The best shape of cluster for the Kondo–Heisenberg model on the triangular lattice at n = 1

Spin-½ electrons move on an infinite two-dimensional lattice. Each site i also has a localized spin ½, labelled i′. The bond vectors, in the lattice basis, are (1,0), (0,1), (1,1). Each site has six bonds.

  H = Σ_bonds [−t T_ij + J′ S_i′·S_j′] + Σ_sites J_K S_i·S_i′,

with T_ij = Σ_σ (c†_iσ c_jσ + h.c.), n_i = n_i↑ + n_i↓ and S_i the spin at i. Here t = 1, J′ = 0.5 and J_K = 0.5. There is n = 1 electron per site, and e is the ground-state energy per site.

Which of these clusters of four sites gives the highest lower bound on e? Sites are named by position, so 10 is the site at (1,0).
  (a) 00 01 10 12
  (b) 01 10 11 22
  (c) 00 01 02 11
  (d) 00 01 10 11

Bounds are rounded outwards (lower ones down, upper ones up), and a tiny safety margin can shift even round values. Gaps come from the printed numbers.

Averaging a ground state over the lattice's symmetries keeps its energy and gives equivalent terms equal means. So if a cluster operator h has the same total coefficient, for each type of term, as one cell of H − μ Σ n_i, then e − μ = ⟨h⟩, which is at least the lowest level λ of h over all sectors of particle number and Sᶻ. Each bound has its own best μ, and a cluster's means refer to a mixture of the lowest states of h with the right density. A cell has three bonds, so with the sites numbered as listed, equal weights are:
cluster | bonds | shape | weight of a bond | of a site
(a) | 12 13 24 | path | 1 | 1/4
(b) | 13 23 34 | star | 1 | 1/4
(c) | 12 14 23 24 | triangle, one dangling site | 3/4 | 1/4
(d) | 12 13 14 24 34 | two triangles | 3/5 | 1/4

Upper bounds come from trial states. Uncorrelated sites, filled at random so as to minimize just the on-site terms, have energy −0.375. A Fermi sea among frozen local spins (hardly any net spin) gives e ≤ −2.1672. Separate strips holding 11/15 of the bonds, in matrix-product states of bond dimension 50, give e ≤ −1.8801. A gap is the distance from a lower bound to −2.1672, relative to the energy −0.375 + 2.1672 = 1.7922 gained over the uncorrelated sites.

Each bound is at its best μ. N lists the particle numbers in one optimal mixture, with uncertified probabilities.
cluster | equal weights | optimized weights | gap | N | seconds
(a) | −5.2848 | −4.9967 | 158% | 4 | 0.3
(b) | −4.2104 | −4.0950 | 108% | 2 (0.06), 3 (0.25), 4 (0.38), 5 (0.25), 6 (0.06) | 0.2
(c) | −4.2889 | −3.4505 | 72% | 3 (0.30), 4 (0.40), 5 (0.30) | 0.5
(d) | −3.6016 | −3.0839 | 51% | 2 (0.01), 3 (0.39), 4 (0.19), 5 (0.41) | 0.4

Cluster (d) is best either way. Here a cluster with more bonds always gives the better optimized bound. Reweighting helps (c) most, by 0.8384.

The weights of (a), at μ = 0, round to
  h = −1.5 T_12 − 1.5(T_13 + T_24)/2 + 0.46(S_1·S_1′ + S_2·S_2′)/2 + 0.04(S_3·S_3′ + S_4·S_4′)/2 + 0.75 S_1′·S_2′ + 0.75(S_1′·S_3′ + S_2′·S_4′)/2.
With 0, 1, 2, … electrons the lowest levels are about −0.75, −2.56, −4.38, −4.69, −4.997, −4.69, −4.38, −2.56, −0.75. The proved minimum gives e ≥ −4.9967.

The weights of (c), at μ = 2.54, round to
  h = −2(T_12 + T_24)/2 − 0.87 T_14 − 0.13 T_23 + 0.04(S_1·S_1′ + S_4·S_4′)/2 + 0.44 S_2·S_2′ + 0.02 S_3·S_3′ + (S_1′·S_2′ + S_2′·S_4′)/2 + 0.42 S_1′·S_4′ + 0.08 S_2′·S_3′ − 1.73(n_1 + n_4)/2 − 0.85 n_2 + 0.04 n_3.
The levels are about −0.40, −3.23, −5.962, −5.984, −5.994, −5.996, −5.983, −5.84, −5.48. The proved minimum gives e ≥ −5.9964 + 2.54 = −3.4564. A separate certificate, not shown, has less rounded coefficients, and its own minimum over all particle numbers gives −3.4505.

For (d), at μ = 1.2, h is the sum over rows of the coefficient times the average of the operators.
operators | equal share | mean at equal shares (uncertified) | optimized coefficient, rounded
T_ij, total −3:
  T_12, T_13, T_24, T_34 | 4/5 | 0.97 | −2.4
  T_14 | 1/5 | 1.24 | −0.6
S_i·S_i′, total 0.5:
  S_1·S_1′, S_4·S_4′ | 1/2 | −0.01 | 0.5
  S_2·S_2′, S_3·S_3′ | 1/2 | −0.01 | 0
S_i′·S_j′, total 1.5:
  S_1′·S_2′, S_1′·S_3′, S_2′·S_4′, S_3′·S_4′ | 4/5 | −0.50 | 0.98
  S_1′·S_4′ | 1/5 | 0.25 | 0.52
n_i, total −1.2:
  n_1, n_4 | 1/2 | 0.62 | −1.2
  n_2, n_3 | 1/2 | 1.38 | 0
The levels are about −0.39, −2.34, −4.281, −4.287, −4.287, −4.287, −4.280, −3.54, −2.79. The proved minimum gives e ≥ −4.2867 + 1.2 = −3.0867. A separate certificate with less rounded coefficients gives −3.0839. Equal weights let ⟨n_2⟩ exceed ⟨n_1⟩ by 0.76, and the optimum brings both to about 1.00.

The gap 0.9167 of (d) splits among the terms of H by the difference of their uncertified means:
term | coefficient per site | mean in the bound | in the best trial state | part of the gap
T_ij | −3 | 0.8920 | 0.6577 | 0.703
S_i·S_i′ | 0.5 | −0.1066 | −0.0132 | 0.047
S_i′·S_j′ | 1.5 | −0.2364 | −0.1250 | 0.167

Two shapes can share H, each adding its own λ. Pairing (d) with (a), (b) or (c) gains nothing at this precision.

Result: −3.0839 ≤ e ≤ −2.1672, a gap of 51%. The lower bound comes from the separate certificate for cluster (d).

With J_K and J′ set to zero, the optimized bounds become (a) −4.2427, (b) −3.4642, (c) −3.0001 and (d) −2.6833, so the lead is unchanged.